Handy–Bessis bounds for a superconducting island with Josephson energy −8 cos φ + 0.8 cos 2φ − 6 cos 4φ

A superconducting island has H = 4n² + V in units of its charging energy e²/2C, with V = −8 cos φ + 0.8 cos 2φ − 6 cos 4φ. The phase φ has period 2π, and n = −i d/dφ counts Cooper pairs, with no cut-off. Bound the lowest level, E₀.

Bounds, including derived ones, are rounded outwards (lower ones down, upper ones up). Widths come from the printed numbers.

The lowest state has no node, so cₜ = ∫ψ cos tφ dφ are the moments of a positive measure. For a test function h, (H − E)h = R with
  R = −4h″ + (−8 cos φ + 0.8 cos 2φ − 6 cos 4φ − E)h.
At E = E₀, ∫Rψ dφ = 0. Taking h = cos tφ gives
  −3cₜ₊₄ + 0.4cₜ₊₂ − 4cₜ₊₁ + [4t² − E]cₜ − 4cₜ₋₁ + 0.4cₜ₋₂ − 3cₜ₋₄ = 0
With c₀ = 1, in terms of E, c₁, c₂ and c₃,
  c₄ = (−5E − 40c₁ + 4c₂)/30
  c₅ = (−20 + 22c₁ − 5Ec₁ − 20c₂ − 13c₃)/15
  c₆ = (30 − 5E − 340c₁ + 979c₂ − 75Ec₂ − 300c₃)/225
  c₇ = (−40 + 50E + 249c₁ − 10Ec₁ − 380c₂ + 2674c₃ − 75Ec₃)/225
  c₈ = (5370 − 24020E + 375E² − 206560c₁ + 6000Ec₁ + 36016c₂ − 600Ec₂ − 2400c₃)/6750

Their Toeplitz matrix must be positive. Where that fails, some h has R > 0, which the integral above forbids at E₀. At E = −6.5,
  h = 10 + 2 cos φ + 2 cos 2φ + cos 4φ
  h″ = −2 cos φ − 8 cos 2φ − 16 cos 4φ
  R = 54.8 − 66.2 cos φ + 39.4 cos 2φ − 17.2 cos 3φ + 11.3 cos 4φ − 10 cos 5φ − 5.6 cos 6φ − 3 cos 8φ
R is positive, with minimum 3.5 at φ = 0. As h > 0 too, the local energy E + R/h exceeds E, and E₀ > −6.5 (Barta).
At E = −4.47,
  h = 752 + 774 cos φ + 160 cos 2φ + 72 cos 3φ + 70 cos 4φ + 25 cos 5φ + 4 cos 6φ + cos 7φ + cos 8φ
  h″ = −774 cos φ − 640 cos 2φ − 648 cos 3φ − 1120 cos 4φ − 625 cos 5φ − 144 cos 6φ − 49 cos 7φ − 64 cos 8φ
  R = 119.44 − 52.82 cos φ + 28.8 cos 2φ − 11.56 cos 3φ − 44.5 cos 4φ + 22.95 cos 5φ + 38.28 cos 6φ − 25.53 cos 7φ + 48.07 cos 8φ − 78.6 cos 9φ − 11.6 cos 10φ − 3 cos 11φ − 3 cos 12φ
R is positive, with minimum 9.3 at φ ≈ ±1.39. Also h > 0, so E₀ > −4.47.
At E = −4,
  h = −213 − 230 cos φ − 46 cos 2φ − 21 cos 3φ − 20 cos 4φ − 7 cos 5φ − cos 6φ
  h″ = 230 cos φ + 184 cos 2φ + 189 cos 3φ + 320 cos 4φ + 175 cos 5φ + 36 cos 6φ
  R = 109.6 + 31.6 cos φ + 46.6 cos 2φ + 19.2 cos 3φ + 11.2 cos 4φ + 37.6 cos 5φ + 10 cos 6φ + 64.2 cos 7φ + 59.6 cos 8φ + 21 cos 9φ + 3 cos 10φ
R is positive, with minimum 4.8 at φ ≈ ±0.446. Here h < 0, so the local energy E + R/h is below E, and E₀ < −4.
At E = −4.3,
  h = −735 − 800 cos φ − 164 cos 2φ − 74 cos 3φ − 70 cos 4φ − 25 cos 5φ − 4 cos 6φ − cos 7φ − cos 8φ
  h″ = 800 cos φ + 656 cos 2φ + 666 cos 3φ + 1120 cos 4φ + 625 cos 5φ + 144 cos 6φ + 49 cos 7φ + 64 cos 8φ
  R = 183.9 − 156.6 cos φ + 54.8 cos 2φ + 26.8 cos 3φ − 39.2 cos 4φ + 58.5 cos 5φ − 25.6 cos 6φ + 31.7 cos 7φ − 47.9 cos 8φ + 78.6 cos 9φ + 11.6 cos 10φ + 3 cos 11φ + 3 cos 12φ
R is positive, with minimum 15 at φ ≈ ±0.350. Here h < 0, so the local energy E + R/h is below E, and E₀ < −4.3.
The table has the best bounds found as more moments are used, each with an exactly checked h. Diagonalization guides the search for E. The interval's width is relative to the first excitation energy, E₁ − E₀ ≈ 6.75.

moments up to | largest parity block | E₀ | width | seconds
harmonic 4 | 3 | [−13.3, 12.0] | 3.7 | 0.04
harmonic 6 | 4 | [−10.1, 2.1] | 1.8 | 0.04
harmonic 8 | 5 | [−5.9, −1.3] | 0.68 | 0.04
harmonic 10 | 6 | [−4.72, −4.06] | 0.098 | 0.05
harmonic 12 | 7 | [−4.45, −4.33] | 0.018 | 0.06
harmonic 14 | 8 | [−4.3959, −4.3874] | 0.0013 | 0.08
harmonic 16 | 9 | [−4.39213, −4.39113] | 1.5×10⁻⁴ | 0.09
harmonic 20 | 11 | [−4.3916352, −4.3916308] | 6.5×10⁻⁷ | 0.1
harmonic 24 | 13 | [−4.39163301, −4.39163299] | 3.0×10⁻⁹ | 0.2

Perturbation theory about the free island multiplies its lowest state by 1 + h₁ + h₂ + …, with
  h₁ = (320 cos φ − 8 cos 2φ + 15 cos 4φ)/160
  h₂ = (−460800 cos φ + 900000 cos 2φ + 275200 cos 3φ + 576 cos 4φ + 117504 cos 5φ − 2400 cos 6φ + 2025 cos 8φ)/1843200
Its partial sums, of the terms as rounded, compare with the best bounds on E₀ as follows.

order | energy term | sum | (sum − nearer bound)/(E₁ − E₀)
0 and 1 | 0 | 0 | 0.65
2 | −6641/800 ≈ −8.30 | −8.30 | −0.58
3 | 1911/1600 ≈ 1.19 | −7.11 | −0.40
4 | ≈ 14.01 | 6.90 | 1.7
5 | ≈ −6.75 | 0.15 | 0.67
6 | ≈ −50.62 | −50.47 | −6.8

Let E* be the lowest level for V = −8 cos φ + 0.4 cos 2φ − 6 cos 4φ. With test functions h,
  R = −4h″ + (−8 cos φ + 0.4 cos 2φ − 6 cos 4φ − E)h
  −3cₜ₊₄ + 0.2cₜ₊₂ − 4cₜ₊₁ + [4t² − E]cₜ − 4cₜ₋₁ + 0.2cₜ₋₂ − 3cₜ₋₄ = 0
  c₄ = (−5E − 40c₁ + 2c₂)/30
  c₅ = (−20 + 21c₁ − 5Ec₁ − 20c₂ − 14c₃)/15
  c₆ = (30 − 5E − 640c₁ + 1952c₂ − 150Ec₂ − 600c₃)/450
At E = −5,
  h = 288 + 290 cos φ + 68 cos 2φ + 30 cos 3φ + 26 cos 4φ + 10 cos 5φ + cos 6φ
  h″ = −290 cos φ − 272 cos 2φ − 270 cos 3φ − 416 cos 4φ − 250 cos 5φ − 36 cos 6φ
  R = 215.6 − 22 cos φ + 61.4 cos 2φ + 44 cos 3φ − 80.2 cos 4φ + 78 cos 5φ − 89.8 cos 6φ − 92 cos 7φ − 77.8 cos 8φ − 30 cos 9φ − 3 cos 10φ
R is positive, with minimum 4.2 at φ = 0. Also h > 0, so E* > −5.
At E = −4,
  h = −224 − 280 cos φ − 60 cos 2φ − 30 cos 3φ − 20 cos 4φ − 10 cos 5φ − cos 6φ
  h″ = 280 cos φ + 240 cos 2φ + 270 cos 3φ + 320 cos 4φ + 250 cos 5φ + 36 cos 6φ
  R = 272 − 150 cos φ + 129.4 cos 2φ − 98 cos 3φ + 131.8 cos 4φ − 122 cos 5φ + 68 cos 6φ + 92 cos 7φ + 59.8 cos 8φ + 30 cos 9φ + 3 cos 10φ
R is positive, with minimum 9.0 at φ ≈ ±0.413. Here h changes sign at φ ≈ ±2.74. Kept only where h < 0, so that hR < 0, the test function is a trial state of energy below E, so E* < −4.
Moments up to harmonic 24 put E* in [−4.53688600, −4.53688598], and E* − E₀ in [−0.14525301, −0.14525297].